Heisenberg triangular-lattice fragment of five spins with a mode that stretches one bond and shortens another

With Pauli matrices X, Y, Z, and no cut-off on the quanta, whose energy is the unit,
H = h + a†a + gV(a + a†), g = 0.5,
h = 0.5(X₁X₂ + Y₁Y₂ + Z₁Z₂ + X₂X₃ + Y₂Y₃ + Z₂Z₃ + X₂X₅ + Y₂Y₅ + Z₂Z₅ + X₃X₄ + Y₃Y₄ + Z₃Z₄ + X₃X₅ + Y₃Y₅ + Z₃Z₅),
V = −X₂X₅ − Y₂Y₅ − Z₂Z₅ + X₃X₄ + Y₃Y₄ + Z₃Z₄.
Enclose the lowest energy E.

Bounds are rounded outwards (lower ones down, upper ones up). Gaps come from the printed numbers.

h has the lowest level −3.736. With |A|² = A†A, dropping |a + gV|² leaves h − 0.25V² ≥ −6.569, where
V² = 6 − 2(X₂X₅ + Y₂Y₅ + Z₂Z₅ + X₃X₄ + Y₃Y₄ + Z₃Z₄) − 2(X₂X₃X₄X₅ + X₂Y₃Y₄X₅ + X₂Z₃Z₄X₅ + Y₂X₃X₄Y₅ + Y₂Y₃Y₄Y₅ + Y₂Z₃Z₄Y₅ + Z₂X₃X₄Z₅ + Z₂Y₃Y₄Z₅ + Z₂Z₃Z₄Z₅).
The bound ignores the commutators
C = [h, V] = i(X₁Y₂Z₅ − X₁Z₂Y₅ − Y₁X₂Z₅ + Y₁Z₂X₅ + Z₁X₂Y₅ − Z₁Y₂X₅ − X₂Y₃Z₄ + X₂Z₃Y₄ + Y₂X₃Z₄ − Y₂Z₃X₄ − Z₂X₃Y₄ + Z₂Y₃X₄ − X₃Y₄Z₅ + X₃Z₄Y₅ + Y₃X₄Z₅ − Y₃Z₄X₅ − Z₃X₄Y₅ + Z₃Y₄X₅),
D = [V, C] = −4(X₁X₂ + Y₁Y₂ + Z₁Z₂ − X₁X₅ − Y₁Y₅ − Z₁Z₅ + X₂X₃ + Y₂Y₃ + Z₂Z₃ − X₂X₄ − Y₂Y₄ − Z₂Z₄ + X₃X₅ + Y₃Y₅ + Z₃Z₅ − X₄X₅ − Y₄Y₅ − Z₄Z₅),
C†C = 18 − 2(X₁X₂ + Y₁Y₂ + Z₁Z₂ + X₁X₅ + Y₁Y₅ + Z₁Z₅ + X₂X₃ + Y₂Y₃ + Z₂Z₃ + X₂X₄ + Y₂Y₄ + Z₂Z₄ − X₂X₅ − Y₂Y₅ − Z₂Z₅ + X₃X₅ + Y₃Y₅ + Z₃Z₅ + X₄X₅ + Y₄Y₅ + Z₄Z₅) − 4(X₃X₄ + Y₃Y₄ + Z₃Z₄) − 2(X₁Y₂X₃Y₄ − X₁Y₂Y₃X₄ + X₁Z₂X₃Z₄ − X₁Z₂Z₃X₄ − Y₁X₂X₃Y₄ + Y₁X₂Y₃X₄ + Y₁Z₂Y₃Z₄ − Y₁Z₂Z₃Y₄ − Z₁X₂X₃Z₄ + Z₁X₂Z₃X₄ − Z₁Y₂Y₃Z₄ + Z₁Y₂Z₃Y₄ − X₁X₃Y₄Y₅ − X₁X₃Z₄Z₅ + X₁Y₃X₄Y₅ + X₁Z₃X₄Z₅ + Y₁X₃Y₄X₅ − Y₁Y₃X₄X₅ − Y₁Y₃Z₄Z₅ + Y₁Z₃Y₄Z₅ + Z₁X₃Z₄X₅ + Z₁Y₃Z₄Y₅ − Z₁Z₃X₄X₅ − Z₁Z₃Y₄Y₅ + X₂X₃Y₄Y₅ + X₂X₃Z₄Z₅ + X₂Y₃X₄Y₅ + X₂Z₃X₄Z₅ + Y₂X₃Y₄X₅ + Y₂Y₃X₄X₅ + Y₂Y₃Z₄Z₅ + Y₂Z₃Y₄Z₅ + Z₂X₃Z₄X₅ + Z₂Y₃Z₄Y₅ + Z₂Z₃X₄X₅ + Z₂Z₃Y₄Y₅) − 4(X₂X₃X₄X₅ + Y₂Y₃Y₄Y₅ + Z₂Z₃Z₄Z₅).

Eigenstates have ⟨[H, Va]⟩ = ⟨(C − V)a − gV²⟩ = 0. Adding cg times this and its adjoint turns the square into |a + g(1 − c)V − gcC|², and leaves h − g²[(1 + c²)V² − c(1 − c)D + c²C†C]. Its lowest level, a lower bound on E for any c, is at least −6.465 at c = 0.03, −6.419 at 0.05, −6.390 at 0.1, −6.481 at 0.15 and −6.689 at 0.2 (near the best of eleven values tried, 10 ms in all). For c = 0.1 the operator is
h − 0.2525V² + 0.0225D − 0.0025C†C.

The adiabatic bound works with the coordinate q = (a + a†)/2 instead. The zero-point energy of an oscillator of frequency κ gives a†a ≥ (1 − κ²)q² − (1 − κ)/2, and what is left can be minimized at each q. The lowest level of h + qV is concave in q, so it lies above its chords, and its slope is at most 4.1 in size. At q = −2.8, −2.4, …, 2.8 it is at least −12.27, −10.682, −9.098, −7.524, −5.969, −4.464, −3.413, −3.737, −4.594, −5.85, −7.277, −8.775, −10.309, −11.862, −13.428. With κ = 0.05 the worst piece is −2.639 − 3.835q + 0.9975q² − 0.475, at q ≈ 1.922, so E ≥ −6.801. A finer and wider grid gives −6.798 at κ = 0.05, and a coherent state at q = 1.9 gives E ≤ −6.312.

Ritz gives −4.490 with 1 quantum, −5.098 with 2, −5.829 with 4, −6.286 with 8 and −6.3307680 with 16. From below, E ≥ x if every 32×32 pivot Fₙ = h + n − x − (n + 1)g²VFₙ₊₁⁻¹V is positive, where a completed square shows Fₙ ≥ n/2 for large n. With that and Ritz at 33 quanta, E is in [−6.3307740, −6.3307739] (80 ms). Relative to the shift from h's level (≈ 2.59) the gaps are 9.2% (square), 2.3% (commutator) and 18% (adiabatic).

uncertified means | h | V² | D | C†C
lowest level at c = 0 | −3.01 | 14.25 | 16.65 | 40.23
at c = 0.1 | −2.71 | 15.16 | 11.50 | 43.10
Ritz state, with ⟨a†a⟩ ≈ 3.7 | −2.63 | 15.31 | 10.34 | 43.91

As g varies, with the lower bounds on the left:
g | square | commutator (c) | adiabatic (κ) | E | coherent state
0.125 | −3.839 | −3.809 (0.15) | −3.962 (0.75) | [−3.793, −3.792] | −3.772
0.25 | −4.226 | −4.106 (0.15) | −4.357 (0.4) | [−4.043, −4.042] | −3.970
0.375 | −5.094 | −4.906 (0.15) | −5.240 (0.15) | [−4.819, −4.818] | −4.771
0.5 | −6.569 | −6.390 (0.1) | −6.798 (0.05) | [−6.331, −6.330] | −6.312
0.75 | −11.285 | −11.177 (0.05) | −11.644 (0.05) | [−11.151, −11.150] | −11.145
1 | −18.166 | −18.101 (0.03) | −18.584 (0) | [−18.086, −18.085] | −18.083